The saturation field of the spin-½ Ising–Heisenberg comb

Each cell n ∈ ℤ has spins aₙ and bₙ of length ½ (ħ = 1), and

H = H₀ − h Sᶻ_total, with H₀ = Σₙ [−aᶻₙaᶻₙ₊₁ + 2 aₙ·bₙ].

Bracket h_sat, the least h at which the polarized state is a ground state.

Bounds and percentage ranges are rounded outwards (lower ends down, upper ends up), but values after ≈ are rounded to the nearest. Excesses come from the printed numbers.

The polarized state has ⟨H₀⟩ = −1/4 + 2 × 1/4 = 0.25 per cell. A magnon (one spin lowered by a step) of momentum k costs an eigenvalue of h + T, where the Hermitian matrix T has

T_aa = 0, T_bb = −1, T_ab = 1.

At every k, det(h + T) = h² − h − 1. The largest root in h is the same at every k (a flat band). Below it a magnon lowers the energy, so h_sat ≥ h₁ = (1 + √5)/2 ≈ 1.61803.

For each spin let ν = ½ − Sᶻ and β = S⁺. Then, summing the quadratic form over sites, H = const + β†(h + T)β + V, with

V = Σₙ [−ν(aₙ)ν(aₙ₊₁) + 2 ν(aₙ)ν(bₙ)].

Magnons attract through ν(aₙ)ν(aₙ₊₁), so h₁ might not suffice.

N magnons that change H₀ by E prove h_sat ≥ −E/N. On Bloch sums of the magnon pairs a₁a₂, a₁b₂, b₁a₂ and b₁b₂ with momentum 0, H₀ changes by [[−1, 1, 1, 0], [1, −1, 0, 1], [1, 0, −1, 1], [0, 1, 1, −2]], with lowest level at most −3.3429, so h_sat ≥ 1.6714, above h₁. Each row below limits the span from the first magnon to the last, in sites ordered a₁, b₁, a₂, …, which cramps the larger N.

N | greatest span | states | momentum | mean span | h_sat ≥ | above h₁?
2 | 48 | 96 | 0 | 2.0 | 1.67146 | yes
3 | 24 | 552 | 0 | 4.0 | 1.69929 | yes
4 | 16 | 1120 | 0 | 6.0 | 1.71521 | yes
5 | 12 | 990 | 0 | 8.0 | 1.72517 | yes
6 | 12 | 1584 | 0 | 10.0 | 1.73189 | yes

The six magnons favour b₁b₂b₃b₄b₅b₆ (4.8%), b₁b₂a₃b₄b₅b₆ (2.8%) and b₁b₂b₃a₄b₅b₆ (2.8%), with the rest spread over other configurations. A matrix-product state of bond dimension 8 has ⟨H₀⟩ ≤ −1.515687 and ⟨Sᶻ⟩ ≥ −0.000001 per cell, which gives h_sat ≥ (0.25 + 1.515687)/(1 + 0.000001) ≥ 1.76568.

From above, H is the sum of the translates of

K = −aᶻ₁aᶻ₂ + 2 a₁·b₁ − h[(1/2) (aᶻ₁ + aᶻ₂) + bᶻ₁],

whose polarized state lies below all its states with 1, 2 and 3 magnons beyond h ≈ 2.4142, 1.549 and 0.000, so h_sat ≤ 2.415. Longer runs of sites, and added terms that cancel between translates, give these upper bounds:

best cluster tried of each length | equal shares | best terms added | excess over 1.76568 | time
a₁b₁a₂ | 2.415 | 1.781 | 0.87% | 0.03 s
a₁…b₂ | 1.781 | 1.781 | 0.87% | 0.04 s
a₁…a₃ | 2.157 | 1.7676 | 0.11% | 0.06 s
a₁…b₃ | 1.7735 | 1.7676 | 0.11% | 0.07 s
a₁…a₄ | 2.044 | 1.76599 | 0.018% | 0.1 s
a₁…b₄ | 1.7709 | 1.76599 | 0.018% | 0.3 s
a₁…a₅ | 1.980 | 1.76574 | 0.0034% | 2 s

So 1.76568 ≤ h_sat ≤ 1.76574, which exceeds h₁ by 9.1 to 9.2%. The lower bound comes from the matrix-product state, and the upper from the row a₁…a₅, by separate certificates that are not printed.

With coupling g on aₙ·bₙ, and 2, 3 and 4 magnons kept within spans of only 32, 16 and 10 sites, which can understate or hide their binding:

g | h₁ | reached at | from 2 to 4 magnons | best upper bound on a₁…b₄
0.5 | (−1 + √5)/4 ≈ 0.3090 | every k | 0.3141 (N = 4) | 0.3267
1 | √2/2 ≈ 0.7071 | every k | 0.7461 (N = 4) | 0.7840
3 | (2 + √10)/2 ≈ 2.5811 | every k | 2.7058 (N = 4) | 2.7606
4 | (3 + √17)/2 ≈ 3.5616 | every k | 3.7012 (N = 4) | 3.7579
6 | (5 + √37)/2 ≈ 5.5414 | every k | 5.6966 (N = 4) | 5.7553